Periodic minorants for the fluxonium potential 0.5φ² − 10 cos φ − cos 2φ

A Josephson junction shunted by an inductor, at zero flux, has H = 4n² + V in units of its charging energy, with V = 0.5φ² − 10 cos φ − cos 2φ. Here n = −i d/dφ, and φ runs over the whole line. Bound the two lowest levels, E₀ and E₁.

Bounds, including those on π² and E₁ − E₀, are rounded outwards (lower ones down, upper ones up). Gaps come from the printed numbers.

Replacing the cosines by −11 leaves an oscillator of frequency √8, so E₀ ≥ −9.59 and E₁ ≥ −6.76. To do better, take a whole number M, put z = cos(φ/M), and keep the first J of the positive terms in φ² = M²[2(1 − z) + (1/3)(1 − z)² + (4/45)(1 − z)³ + …], for |φ| ≤ πM. Neumann cuts at ±πM only lower the levels, so in each parity the lesser of the inner level and the least V outside is a lower bound. With M = 3, V > 33.1 outside, as π² > 9.8, and J = 1 gives V ≥ −32z⁶ + 48z⁴ − 40z³ − 18z² + 21z + 10 inside. The inner problem's lowest even and odd states ψ have the sign of a factor G, so μₜ = ∫zᵗGψ dφ are moments of a positive measure (Handy and Bessis). Write (H − E)Gh(z) = GR, with primes for d/dz. Then ∫GRψ dφ = 0 is their recursion.
For E₀, with G = 1 and μ₀ = 1:
  R = ((4/9)z² − 4/9)h″ + (4/9)zh′ + (−32z⁶ + 48z⁴ − 40z³ − 18z² + 21z + 10 − E)h
  −32μₜ₊₆ + 48μₜ₊₄ − 40μₜ₊₃ − 18μₜ₊₂ + 21μₜ₊₁ + [(2/9)(2t² + 45) − E]μₜ − (4/9)t(t − 1)μₜ₋₂ = 0
  μ₆ = (10 − E + 21μ₁ − 18μ₂ − 40μ₃ + 48μ₄)/32
  μ₇ = (94μ₁ − 9Eμ₁ + 189μ₂ − 162μ₃ − 360μ₄ + 432μ₅)/288
  μ₈ = (254 − 27E + 567μ₁ − 274μ₂ − 18Eμ₂ − 702μ₃ + 972μ₄ − 720μ₅)/576
At E = −6.5,
  h = z⁶ − 2z⁵ + z⁴ + 0.4z² − 0.55z + 0.1746
  h′ = 6z⁵ − 10z⁴ + 4z³ + 0.8z − 0.55
  h″ = 30z⁴ − 40z³ + 12z² + 0.8
  R = −32z¹² + 64z¹¹ + 16z¹⁰ − 136z⁹ + 97.2z⁸ + 34.6z⁷ − 13.8872z⁶ − (3448/45)z⁵ + (376409/11250)z⁴ + (65461/2250)z³ − (71522/5625)z² − (127189/22500)z + 227281/90000
R is positive for −1 < z < 1, with minimum 4.1×10⁻⁴ at z ≈ 0.917. As h > 0 too, the local energy E + R/h exceeds E, and E₀ > −6.5 (Barta).
For E₁, with G = sin(φ/6) and μ₀ = 1:
  R = ((4/9)z² − 4/9)h″ + ((8/9)z + 4/9)h′ + (−32z⁶ + 48z⁴ − 40z³ − 18z² + 21z + 91/9 − E)h
  −32μₜ₊₆ + 48μₜ₊₄ − 40μₜ₊₃ − 18μₜ₊₂ + 21μₜ₊₁ + [(1/9)(4t² + 4t + 91) − E]μₜ + (4/9)tμₜ₋₁ − (4/9)t(t − 1)μₜ₋₂ = 0
  μ₆ = (91 − 9E + 189μ₁ − 162μ₂ − 360μ₃ + 432μ₄)/288
  μ₇ = (4 + 99μ₁ − 9Eμ₁ + 189μ₂ − 162μ₃ − 360μ₄ + 432μ₅)/288
  μ₈ = (257 − 27E + 583μ₁ − 256μ₂ − 18Eμ₂ − 702μ₃ + 972μ₄ − 720μ₅)/576
At E = 0,
  h = z⁶ + 10z⁵ − 17z⁴ − z³ + 16z² − 10.88z + 2.627
  h′ = 6z⁵ + 50z⁴ − 68z³ − 3z² + 32z − 10.88
  h″ = 30z⁴ + 200z³ − 204z² − 6z + 32
  R = −32z¹² − 320z¹¹ + 592z¹⁰ + 472z⁹ − 1746z⁸ + 821.16z⁷ + (1427303/1125)z⁶ − (284429/225)z⁵ − (69542/1125)z⁴ + (65746/225)z³ + (81053/4500)z² − (428617/9000)z + 67537/9000
R is positive for −1 < z < 1, with minimum 0.014 at z ≈ 0.828. Also h > 0, so E₁ > 0.

The table has the best bounds found for other M and J too, each with an exactly checked h. Diagonalization guides the choice of M, E and the highest moment, and the times leave out the lower orders run first. The gap is from E₀'s lower bound to its best upper bound, which is given below, relative to E₁ − E₀ ≈ 9.12.

M | J | highest moment in either parity | E₀ ≥ | E₁ ≥ | gap | seconds
3 | 1 | 32 | −5.9615 | 3.141 | 3.1×10⁻⁴ | 1
3 | 2 | 32 | −5.95875 | 3.1603 | 1.2×10⁻⁵ | 1
4 | 1 | 40 | −5.9603 | 3.150 | 1.8×10⁻⁴ | 2
4 | 3 | 40 | −5.9586456 | 3.161633 | 1.5×10⁻⁷ | 3
5 | 4 | 48 | −5.9586473 | 3.1616589 | 3.4×10⁻⁷ | 4
6 | 8 | 56 | −5.95864508 | 3.16165963 | 9.2×10⁻⁸ | 8

For M = 4 and J = 3 the potential is (−5760z⁸ + 11520z⁶ − 10800z⁴ − 32z³ + 5256z² − 1056z + 377)/45. Moments up to z⁸, z¹², z¹⁶, z²⁰, z²⁴, z³² and z⁴⁰ give E₀ ≥ −11.1, −6.92, −6.14, −5.980, −5.9607, −5.958656 and −5.9586456.

From above, a Gaussian of variance v, and φ times it, have the energies
  1/v + 0.5v − 10 exp(−0.5v) − exp(−2v)
  3/v + 1.5v − 10(1 − v) exp(−0.5v) − (1 − 4v) exp(−2v)

oscillator states of each parity | v | E₀ ≤ | E₁ ≤
1 | 0.4 | −5.936 | 3.46
4 | 0.4 | −5.95852 | 3.1661
12 | 0.4 | −5.95864424 | 3.1616660
45 | 0.6 | −5.95864424 | 3.16166001

So the best bounds put the transition energy E₁ − E₀ in [9.12030387, 9.12030509].